Four spin-½ fermions on a ring with a lattice of two wells

Four spin-½ fermions (ħ = m = 1) move in the continuum on a ring of circumference 6, with −3 ≤ x ≤ 3, in the potential v(x) = −0.2 cos(πx/1.5). They have the Rydberg-dressed repulsion w(r) = 1/[1 + (r/2)⁶] along the chord r = (6/π)|sin(πΔx/6)|. E is the lowest singlet without flux. What does a flux Φ of half a quantum do?

Bounds, including those on w and one-particle levels, are rounded outwards (lower ones down, upper ones up). Tabulated gaps come from the printed numbers.

The lowest one-particle levels are:
Φ | orbital | free wavenumber | energy to first order in v | certified at least
0 | 1 | 0 | 0 + 0 | −0.010
0 | 2, 3 | ±(1/3)π | 0.548 + 0 ± 0.100 | 0.446, 0.645
0 | 4, 5 | ±(2/3)π | 2.193 + 0 ± 0 | 2.191, 2.200
½ | 1, 2 | ±(1/6)π | 0.137 + 0 ± 0 | 0.125, 0.125
½ | 3, 4 | ±(1/2)π | 1.234 + 0 ± 0 | 1.240, 1.240
Dropping w gives E ≥ −2 × 0.010 + 2 × 0.446 = 0.872, and w ≥ w(6/π) ≥ 0.568 for each of six pairs raises that to 4.280.

A preliminary trial state gives E ≤ 5.64. Bazley's inequality w ≥ P[P(w + c)⁻¹P]⁻¹P − c holds for any projection P and shift c > 0. If P keeps the orbital products with energy under the cutoff 5.64 + 6c, all others stay at or above 5.64, and a finite matrix gives the bound. Projected singly, the pairs in the orbitals (1,1,2,2), even or odd under exchange, would trade means for harmonic means:
pair | number | ⟨w⟩ | 1/⟨1/(w + 0.5)⟩ − 0.5
(1,1) even | 1 | 0.843 | 0.822
(1,2) odd | 3 | 0.841 − 0.120 ≈ 0.721 | 0.705
(1,2) even | 1 | 0.841 + 0.120 ≈ 0.961 | 0.956
(2,2) even | 1 | 0.826 | 0.801
First order is about 0.872 + 0.843 + 3 × 0.721 + 0.961 + 0.826 ≈ 5.665. The cutoff 8.64 keeps 101 singlets and gives 5.632. The best trial state's main configurations in the first eight orbitals have these uncertified weights.
orbitals | energy | in that matrix's lowest state | in the best trial state
(1,1,2,2) | −2 × 0.010 + 2 × 0.446 = 0.872 | 0.9848 | 0.9849
(1,2,2,5) | −0.010 + 2 × 0.446 + 2.200 = 3.082 | 0.0055 | 0.0055
(1,2,3,4) | −0.010 + 0.446 + 0.645 + 2.191 = 3.272 | 0.0035 | 0.0035
(2,2,3,3) | 2 × 0.446 + 2 × 0.645 = 2.182 | 0.0031 | 0.0031
(1,1,3,3) | −2 × 0.010 + 2 × 0.645 = 1.270 | 0.0024 | 0.0023
all others | – | 0.0007 | 0.0007

Rayleigh–Ritz gives upper bounds, and gaps are relative to w's effect, 4.76.
c | cutoff | states | lower | upper | gap | time
0.5 | 8.64 | 101 | 5.63285 | 5.63336 | 0.011% | 70 ms
1.5 | 14.64 | 291 | 5.633251 | 5.633270 | 0.00040% | 0.16 s
3 | 23.64 | 771 | 5.6332662 | 5.6332679 | 3.6×10⁻⁵% | 0.39 s
At the fixed cutoff 14.64, c = 0.075 gives 5.633224, c = 0.75 gives 5.633243, c = 1.5 gives 5.633251 and c = 1.65 gives only the omitted states' 14.64 − 6 × 1.65 = 4.74. Altogether 5.6332662 ≤ E ≤ 5.6332679. Even without w, the enclosures of the orbital energies would leave a gap of 6.5×10⁻⁷.

The same method encloses the other states.
state | bound without w | main orbitals and weight | lower | upper | minus E
lowest triplet at Φ = 0 | 1.071 | (1,1,2,3), 99% | 5.9323852 | 5.9323880 | [0.2991173, 0.2991218]
lowest quintet at Φ = 0 | 3.272 | (1,2,3,4), over 99% | 8.0696259 | 8.0696320 | [2.4363580, 2.4363658]
lowest singlet at Φ = ½ | 0.500 | degenerate | 5.3021836 | 5.3021847 | [−0.3310843, −0.3310815]
lowest triplet at Φ = ½ | 1.615 | degenerate | 6.4527519 | 6.4527564 | [0.8194840, 0.8194902]
lowest quintet at Φ = ½ | 2.730 | degenerate | 7.5271460 | 7.5271522 | [1.8938781, 1.8938860]
The flux lowers the ground state by between 0.3310815 and 0.3310843. The ground state is a singlet at both fluxes.

Other repulsions give:
w | ground state at Φ = 0 | at Φ = ½ | shift
0.1/[1 + (r/2)⁶] | singlet [1.35282, 1.35284] | singlet [0.98285, 0.98286] | [−0.36999, −0.36996]
0.25/[1 + (r/2)⁶] | singlet [2.06973, 2.06974] | singlet [1.70586, 1.70587] | [−0.36388, −0.36386]
0.5/[1 + (r/2)⁶] | singlet [3.26126, 3.26127] | singlet [2.90796, 2.90798] | [−0.35331, −0.35328]
1.5/[1 + (r/2)⁶] | singlet [7.99253, 7.99256] | singlet [7.68442, 7.68445] | [−0.30814, −0.30808]